Effective mass along ∇y from the ground state's density, in a base-centred orthorhombic lattice with space group Cmm2

In the infinite continuum, H = −∇² + (∇²√ρ)/√ρ has ground state √ρ, where

ρ = 1 + 0.1 C₁ + 0.08 C₂ − 0.5 C₃
C₁ = cos z
C₂ = sin z
C₃ = cos x cos y cos z

The coordinates are the phases of the reciprocal basis vectors, in which ∇² = ∂x² + 0.75∂y² + 1.25∂z². For small k along ∇y the lowest band is φ|k|². Bound φ = m/m*, which is also a mean-field condensate's superfluid fraction at this density.

Bounds are rounded outwards (lower ones down, upper ones up). Percentages come from the printed numbers.

For periodic u, the state √ρ exp(iκ(y + u)) has energy κ²J, where J = ⟨ρ|∇(y + u)|²⟩ is a mean over the cell. The best u is exact to order κ², so φ = min J/0.75. Subdividing the cell proves 0.39 ≤ ρ ≤ 1.61, so φ ≥ 0.39. By Cauchy–Schwarz, any conserved current also gives a lower bound. A uniform one gives φ ≥ 1/⟨1/ρ⟩ ≥ 0.95, and straight streamlines (Leggett) the mean of each line's harmonic mean, φ ≥ 0.96. At fixed y, ρ averages to 1, so no u(y) improves on φ ≤ 1.

Any u has a residual r = ∇·ρ∇(y + u), and correcting it would lower J by exactly ⟨r (−∇·ρ∇)⁻¹ r⟩. Replacing ρ there by its extremes puts the minimum between J − R/0.39 and J − R/1.61, where R = ⟨r (−∇²)⁻¹ r⟩. These eight waves are needed, with −∇²f = tf:

wave | t | mean square
f₁ = cos x sin y cos z | 3 | 1/8
f₂ = cos x sin y | 1.75 | 1/4
f₃ = sin 2y | 3 | 1/2
f₄ = cos x sin y sin 2z | 6.75 | 1/8
f₅ = cos x sin y cos 2z | 6.75 | 1/8
f₆ = cos 2x sin 2y | 7 | 1/4
f₇ = sin 2y cos 2z | 8 | 1/4
f₈ = cos 2x sin 2y cos 2z | 12 | 1/8

∇y·∇C₁ = 0, ∇y·∇C₂ = 0 and ∇y·∇C₃ = −0.75 f₁. So u = 0 has r = 0.375 f₁ and R = 0.375²×(1/8)/3 ≈ 0.005859, giving 0.9799 ≤ φ ≤ 0.9952. Next vary u in f₁.

−∇·(C₁∇f₁) = (7/8) f₂ + (17/8) f₅
−∇·(C₂∇f₁) = (17/8) f₄
−∇·(C₃∇f₁) = (3/16) f₃ + (7/16) f₆ + (1/2) f₇ + (3/4) f₈

With coefficient c₁, J = 0.75 − 0.09375 c₁ + 0.375 c₁². Near its minimum, u = 0.12 f₁ has J ≈ 0.744150 and
r = 0.015 f₁ − 0.0105 f₂ + 0.01125 f₃ − 0.0204 f₄ − 0.0255 f₅ + 0.02625 f₆ + 0.03 f₇ + 0.045 f₈.
Then R ≈ 0.000140 (its largest parts being 20% from f₇, 18% from f₆ and 15% from f₈), so 0.99172 ≤ φ ≤ 0.99209. The best u has the symmetry of ∇y·∇ρ, and all such waves up to a cutoff give:

symmetrized waves in u | J/0.75 ≤ | φ ≥ | φ ≤ | width/(1 − φ) | time
4 with t ≤ 3 | 0.99214 | 0.99177 | 0.99205 | 3.5% | 1 ms
9 with t ≤ 7 | 0.99207 | 0.99186 | 0.99202 | 2.0% | 4 ms
22 with t ≤ 12 | 0.9919863 | 0.9919750 | 0.9919836 | 0.11% | 1 ms
50 with t ≤ 20.75 | 0.9919818 | 0.9919803 | 0.9919814 | 0.014% | 5 ms
112 with t ≤ 34.25 | 0.99198111 | 0.99198103 | 0.99198109 | 0.00075% | 6 ms

So 1.00808373 ≤ m*/m ≤ 1.00808380. Second order in ρ − 1 gives 1 − 0.005859/0.75, which is provably too high, by about 2.6% of 1 − φ. Along ∇x, φ lies in [0.98928, 0.98929], so that direction is heavier. Along ∇z, φ lies in [0.97807, 0.97808], so that direction is heavier.

Changing the modulation gives:

ρ | second order | certified φ
1 + 0.05 C₁ + 0.04 C₂ − 0.25 C₃ | 0.99805 | [0.99803, 0.99804]
1 + 0.08 C₂ − 0.5 C₃ | 0.99219 | [0.99202, 0.99203]
1 + 0.1 C₁ − 0.5 C₃ | 0.99219 | [0.99199, 0.99200]
1 + 0.1 C₁ + 0.08 C₂ | 1 | 1